The lowest σ level of LiHe⁴⁺ at R = 0.42, by local energies

In atomic units and in the 3D continuum, one electron has h = −∇²/2 − 3/r₁ − 2/r₂, with the two centres fixed 0.42 apart. Bound its lowest energy E.

Final and intermediate bounds are rounded outwards (lower ones down, upper ones up), with their coefficients and those of P rounded in the safe direction. Gaps come from the printed bounds.

1. The united atom. Giving the centres 3/5 and 2/5 of the kinetic energy makes h an average of two atoms of charge 5: E ≥ −5²/2 = −12.5.

2. Separation. Put ξ = (r₁ + r₂)/0.42, η = (r₂ − r₁)/0.42, x = (1 − η)/2 and ψ = (ξ + c)^σ·e^(βη − pξ)P(x), with σ = 2.1/(2p) − 1. Then hψ/ψ + 2p²/0.42² = (GP/P − f)/(2r₁r₂), where y = 1/(ξ + c),
f = σ[2pc + σ + 1 − 2(p(c² − 1) + cσ)y + (σ − 1)(c² − 1)y²] and GP = x(1 − x)(4(p² − β²)P + 4βP′ − P″) + (1 − 2x)((2β − 0.42)P − P′).
By Barta's inequality, P > 0 and GP ≥ P·max f prove that h is at least −2p²/R², with R the distance between the centres. P comes from the power series, and a polynomial is nonnegative on [0, 1] if its coefficients' running sums are.
At p = 0.93, σ = 2.1/1.86 − 1 ≈ 0.12903, and c = 0.9 gives f ≤ 0.362 + 0.016y + 0.022y² ≤ 0.377 for 0 < y ≤ 1/1.9.
With β = 0.3, P = 1 − 0.2x + 0.5x² has GP − 0.377P = 0.003 + 0.139x + 0.69398x² + 0.78972x³ − 1.5498x⁴, with running sums 0.003, 0.142, 0.83598, 1.6257, 0.0759.
So E ≥ −2·0.93²/0.42² = −961/98 ≥ −9.8062.
At p = 0.911, σ = 2.1/1.822 − 1 ≈ 0.15258, and c = 0.93 gives f ≤ 0.4345 − 0.0057y + 0.0175y² ≤ 0.4363 for 0 < y ≤ 1/1.93.
With β = 0.3, P = 1 − 0.26x + 0.45x² + 0.04x³ has GP − 0.4363P = 0.0037 + 0.034322x − 0.01893684x² + 1.47312364x³ − 1.37187044x⁴ − 0.11838736x⁵, with running sums 0.0037, 0.038022, 0.01908516, 1.4922088, 0.12033836, 0.001951.
So E ≥ −2·0.911²/0.42² ≥ −9.4096.
At p = 0.898, σ = 2.1/1.796 − 1 ≈ 0.16927, and c = 0.93 gives f ≤ 0.4807 − 0.0122y + 0.0190y² ≤ 0.4807 for 0 < y ≤ 1/1.93.
With β = 0.2, P = 1 − 0.501x + 0.488x² − 0.084x³ + 0.069x⁴ has GP − 0.4807P = 0.0003 + 0.0016667x − 0.000271216x² − 0.000926976x³ + 0.010959348x⁴ + 0.250999248x⁵ − 0.211527504x⁶, with running sums 0.0003, 0.0019667, 0.001695484, 0.000768508, 0.011727856, 0.262727104, 0.0511996.
So E ≥ −2·0.898²/0.42² ≥ −9.1430.
At p = 0.8961, σ = 2.1/1.7922 − 1 ≈ 0.17174, and c = 0.926 gives f ≤ 0.48627 − 0.01075y + 0.02028y² ≤ 0.48627 for 0 < y ≤ 1/1.926.
With β = 0.3, P = 1 − 0.3063x + 0.4014x² + 0.0001x³ + 0.057x⁴ + 0.01x⁵ has GP − 0.48627P = 0.00003 + 0.000031341x + 0.000208650708x² + 0.000012213468x³ + 0.001246698908x⁴ + 0.225095009796x⁵ − 0.19764309948x⁶ − 0.0285198084x⁷, with running sums 0.00003, 0.000061341, 0.000269991708, 0.000282205176, 0.001528904084, 0.22662391388, 0.0289808144, 0.000461006.
So E ≥ −2·0.8961²/0.42² ≥ −9.1043.
At p = 0.8952, σ = 2.1/1.7904 − 1 ≈ 0.17292, and c = 0.925 gives f ≤ 0.48921 − 0.01062y + 0.02065y² ≤ 0.48927 for 0 < y ≤ 1/1.925.
With β = 0.2, P = 1 − 0.5093x + 0.4797x² − 0.0898x³ + 0.0635x⁴ − 0.0033x⁵ + 0.0043x⁶ has GP − 0.48927P = 0.00003 + 0.000063371x + 0.000069491912x² + 0.00031175224x³ + 0.00085878988x⁴ + 0.000900671128x⁵ + 0.008676590712x⁶ + 0.002678044416x⁷ − 0.013095788288x⁸, with running sums 0.00003, 0.000093371, 0.000162862912, 0.000474615152, 0.001333405032, 0.00223407616, 0.010910666872, 0.013588711288, 0.000492923.
So E ≥ −2·0.8952²/0.42² ≥ −9.0860.

3. A trial state. Take e^(−0.84ξ)Y with Y = 1 + 0.25η + 0.2η². The volume element is (ξ² − η²)dξ dη. So for charges Z₁ and Z₂ and a decay rate w in ξ, ⟨h⟩ = 2⟨w²(ξ² − 1) + (1 − η²)Y′²/Y² − R(Z₁ + Z₂)ξ − R(Z₁ − Z₂)η⟩/(R²⟨ξ² − η²⟩), with separate averages over ξ and η. The weight e^(−1.68ξ) on ξ > 1 gives ⟨ξ⟩ = 67/42 and ⟨ξ²⟩ = 2557/882. Also
Y² = 1 + 0.5η + 0.4625η² + 0.1η³ + 0.04η⁴ and (1 − η²)Y′² = 0.0625 + 0.2η + 0.0975η² − 0.2η³ − 0.16η⁴.
The weight Y² has mean 6973/6000 on |η| < 1, and gives ⟨η⟩ = 1120/6973, ⟨η²⟩ = 18125/48811 and ⟨(1 − η²)Y′²/Y²⟩ = 378/6973. So
⟨h⟩ ≈ 2(0.84²·1.899093 + 0.05420909 − 2.1·1.595238 − 0.42·0.1606195)/(0.42²(2.899093 − 0.3713302)), and ⟨h⟩ ≤ −9.0749.

Result: −9.0860 ≤ E ≤ −9.0749. Relative to the trial state's total binding, 9.0749, the gaps are 37.7% (united atom), 8.1% (P of degree 2), 3.7% (P of degree 3), 0.75% (P of degree 4), 0.32% (P of degree 5) and 0.12% (P of degree 6). Numerical separation gives −9.0800 (uncertified), 0.006 above the lower bound and 0.0051 below the upper. At p = 0.8952, the best functions of ξ and η would have max f ≈ 0.488462 and min GP/P ≈ 0.489794 (uncertified), where the proof has 0.48927 for both.
With the centres' own energy 6/0.42, the total lies between 5.1997 and 5.2109, at least 9.6997 above the separated limit −9/2.

Second case. One electron has h = −∇²/2 − 3/r₁ − 2/r₂, with the two centres fixed 0.71 apart.

1. The united atom. As in the last case.

2. Separation. Put ξ = (r₁ + r₂)/0.71, η = (r₂ − r₁)/0.71, x = (1 − η)/2 and ψ = (ξ + c)^σ·e^(βη − pξ)P(x), with σ = 3.55/(2p) − 1. Then hψ/ψ + 2p²/0.71² = (GP/P − f)/(2r₁r₂), where y = 1/(ξ + c),
f = σ[2pc + σ + 1 − 2(p(c² − 1) + cσ)y + (σ − 1)(c² − 1)y²] and GP = x(1 − x)(4(p² − β²)P + 4βP′ − P″) + (1 − 2x)((2β − 0.71)P − P′).
At p = 1.49, σ = 3.55/2.98 − 1 ≈ 0.19128, and c = 0.9 gives f ≤ 0.741 + 0.043y + 0.030y² ≤ 0.772 for 0 < y ≤ 1/1.9.
With β = 0.5, P = 1 − 0.5x + 1.3x² has GP − 0.772P = 0.018 + 0.3414x + 1.8428x² + 8.23072x³ − 10.24452x⁴, with running sums 0.018, 0.3594, 2.2022, 10.43292, 0.1884.
So E ≥ −2·1.49²/0.71² ≥ −8.8082.
At p = 1.397, σ = 3.55/2.794 − 1 ≈ 0.27058, and c = 0.918 gives f ≤ 1.0379 − 0.0155y + 0.0311y² ≤ 1.0383 for 0 < y ≤ 1/1.918.
With β = 0.5, P = 1 − 0.75x + 0.94x² − 0.14x³ + 0.29x⁴ has GP − 1.0383P = 0.0017 + 0.027661x − 0.019665x² + 0.14243884x³ + 1.47324212x⁴ + 0.43856748x⁵ − 1.97386644x⁶, with running sums 0.0017, 0.029361, 0.009696, 0.15213484, 1.62537696, 2.06394444, 0.090078.
So E ≥ −2·1.397²/0.71² ≥ −7.7430.
At p = 1.388, σ = 3.55/2.776 − 1 ≈ 0.27882, and c = 0.915 gives f ≤ 1.0648 − 0.0162y + 0.0328y² ≤ 1.0653 for 0 < y ≤ 1/1.915.
With β = 0.5, P = 1 − 0.776x + 0.906x² − 0.173x³ + 0.259x⁴ + 0.038x⁵ has GP − 1.0653P = 0.0007 − 0.0001912x + 0.006489624x² + 0.006434932x³ + 0.003573396x⁴ + 2.165386632x⁵ − 1.884104896x⁶ − 0.254834688x⁷, with running sums 0.0007, 0.0005088, 0.006998424, 0.013433356, 0.017006752, 2.182393384, 0.298288488, 0.0434538.
So E ≥ −2·1.388²/0.71² ≥ −7.6435.
At p = 1.3807, σ = 3.55/2.7614 − 1 ≈ 0.28558, and c = 0.913 gives f ≤ 1.08713 − 0.01767y + 0.03396y² ≤ 1.08718 for 0 < y ≤ 1/1.913.
With β = 0.4, P = 1 − 0.9972x + 1.0524x² − 0.3937x³ + 0.2836x⁴ − 0.0375x⁵ + 0.041x⁶ has GP − 1.08718P = 0.00002 + 0.000197856x − 0.000137228112x² + 0.000850052016x³ + 0.000880096844x⁴ + 0.001470231908x⁵ + 0.138476169844x⁶ + 0.14736840186x⁷ − 0.28639852836x⁸, with running sums 0.00002, 0.000217856, 0.000080627888, 0.000930679904, 0.001810776748, 0.003281008656, 0.1417571785, 0.28912558036, 0.002727052.
So E ≥ −2·1.3807²/0.71² ≥ −7.5634.

3. A trial state. Take e^(−1.27ξ)Y with Y = 1 + 0.5η + 0.5η² + 0.1η³. The weight e^(−2.54ξ) on ξ > 1 gives ⟨ξ⟩ = 177/127 and ⟨ξ²⟩ = 33829/16129. Also
Y² = 1 + η + 1.25η² + 0.7η³ + 0.35η⁴ + 0.1η⁵ + 0.01η⁶ and (1 − η²)Y′² = 0.25 + η + 1.05η² − 0.4η³ − 1.21η⁴ − 0.6η⁵ − 0.09η⁶.
The weight Y² has mean 125/84 on |η| < 1, and gives ⟨η⟩ = 0.32768, ⟨η²⟩ = 3997/9375 and ⟨(1 − η²)Y′²/Y²⟩ = 0.231936. So
⟨h⟩ ≈ 2(1.27²·1.0974 + 0.231936 − 3.55·1.39370 − 0.71·0.32768)/(0.71²(2.09740 − 0.426347)), and ⟨h⟩ ≤ −7.5461.

Result: −7.5634 ≤ E ≤ −7.5461. Relative to the trial state's total binding, 7.5461, the gaps are 65.6% (united atom), 16.7% (P of degree 2), 2.6% (P of degree 4), 1.3% (P of degree 5) and 0.23% (P of degree 6). Numerical separation gives −7.5496 (uncertified). At p = 1.3807, the best functions of ξ and η would have max f ≈ 1.086097 and min GP/P ≈ 1.091880 (uncertified), where the proof has 1.08718 for both.
With the centres' own energy 6/0.71, the total lies between 0.8873 and 0.9047, at least 5.3873 above the separated limit −9/2.